Two unequal rooms joined by two doors

The hard box 0 < x < 18, 0 < y < 7 has a thin hard wall at x = 10, open for 0 < y < 1 and 5 < y < 7. Bound the lowest levels of the continuum −∇².

Bounds, including those on the lowest level's shift, are rounded outwards (lower ones down, upper ones up). Gaps, percentages and the shift come from the printed numbers.

Without the wall, the first levels are 373π²/15876 = 0.2319 and 130π²/3969 = 0.3233. With the doors shut, the first is 149π²/4900 = 0.30011654. At energy E, the mode sin qy with q = mπ/7 has κ = √(q² − E), and with unit value at the wall and zero at both ends, its slope drops there by D = κ(coth 10κ + coth 8κ).

Weinstein's method lowers the levels by relaxing ψ = 0 on the wall to the single condition ∫gψ dy = 0. Take g = 2 on (1, 1.25), 5 on (1.25, 4.75) and 12 on (4.75, 5), so that G = ∫g sin qy dy = [2 cos(q) + 3 cos(5q/4) + 7 cos(19q/4) − 12 cos(5q)]/q. At E = 0.298:

m | κ | D | G | G²/D ≤
1 | 0.3107724i | −9.577 | 18.048 | −34.01
2 | 0.7125 | 1.425 | 2.431 | 4.15
3 | 1.231 | 2.462 | −2.783 | 3.15
4 | 1.710 | 3.420 | 2.302 | 1.55
5 | 2.1766 | 4.353 | −4.038 | 3.75
6 | 2.637 | 5.274 | −1.999 | 0.76
7 | 3.094 | 6.188 | 0.932 | 0.15
8 | 3.5486 | 7.097 | −3.206 | 1.45
9 | 4.002 | 8.004 | 0.911 | 0.11
10 | 4.4547 | 8.909 | 1.613 | 0.30

The later terms add at most 2.93, for a total of at most −15.71. A negative total means that the constraint removes the one level below E, so λ₁ ≥ 0.298. From above, let ψ solve −∇²ψ = Eψ in each room. Across the doors it is piecewise linear, with 0 at the ends and 1 at 0.5, 6 at 5.5 and 5 at 6. Its transform is F = [4 sin(q/2) − 2 sin(q) − 12 sin(5q) + 14 sin(11q/2) + 3 sin(6q)]/q². At E = 0.3:

m | κ | D | F | F²D ≤
1 | 0.313973728i | −169.65 | 3.3306 | −1881
2 | 0.7111 | 1.422 | −5.118 | 38
3 | 1.230 | 2.460 | 6.000 | 89
4 | 1.7096 | 3.419 | −4.043 | 56
5 | 2.176 | 4.352 | 2.576 | 29
6 | 2.6365 | 5.273 | 0.454 | 2
7 | 3.0935 | 6.187 | −1.013 | 7
8 | 3.5484 | 7.097 | 2.048 | 30
9 | 4.002 | 8.004 | −0.735 | 5
10 | 4.4544 | 8.909 | 0.354 | 2

The later terms add at most 27, for a total of at most −1596. This has the sign of ∫|∇ψ|² − Eψ², so λ₁ ≤ 0.3. With several functions of each kind the sums become matrices, whose negative eigenvalues count the levels. The first row below starts afresh, with a constant g on each piece of wall and a single hat function in each door, and later rows subdivide these, most finely near the wall's tips.

functions g, ψ | λ₁ | λ₂ | λ₃ | λ₄ | λ₁'s gap/shift | time
1, 2 | 0.29850 to 0.29951 | 0.3525 to 0.3545 | 0.5875 to 0.5936 | 0.783 to 0.813 | 107% | 0.2 s
6, 5 | 0.29910 to 0.29924 | 0.3537 to 0.3540 | 0.5917 to 0.5924 | 0.8084 to 0.8099 | 15% | 0.2 s
12, 11 | 0.299152 to 0.299186 | 0.3537 to 0.3539 | 0.5919 to 0.5922 | 0.8089 to 0.8094 | 3.6% | 0.3 s
22, 25 | 0.2991668 to 0.2991702 | 0.3538 to 0.3539 | 0.5920 to 0.5921 | 0.8091 to 0.8092 | 0.36% | 0.4 s

The shift of λ₁ from the shut room is 0.0009463 to 0.0009498, and the table divides by the first. That is 1.4% of what removing the wall would give, with 43% of it open.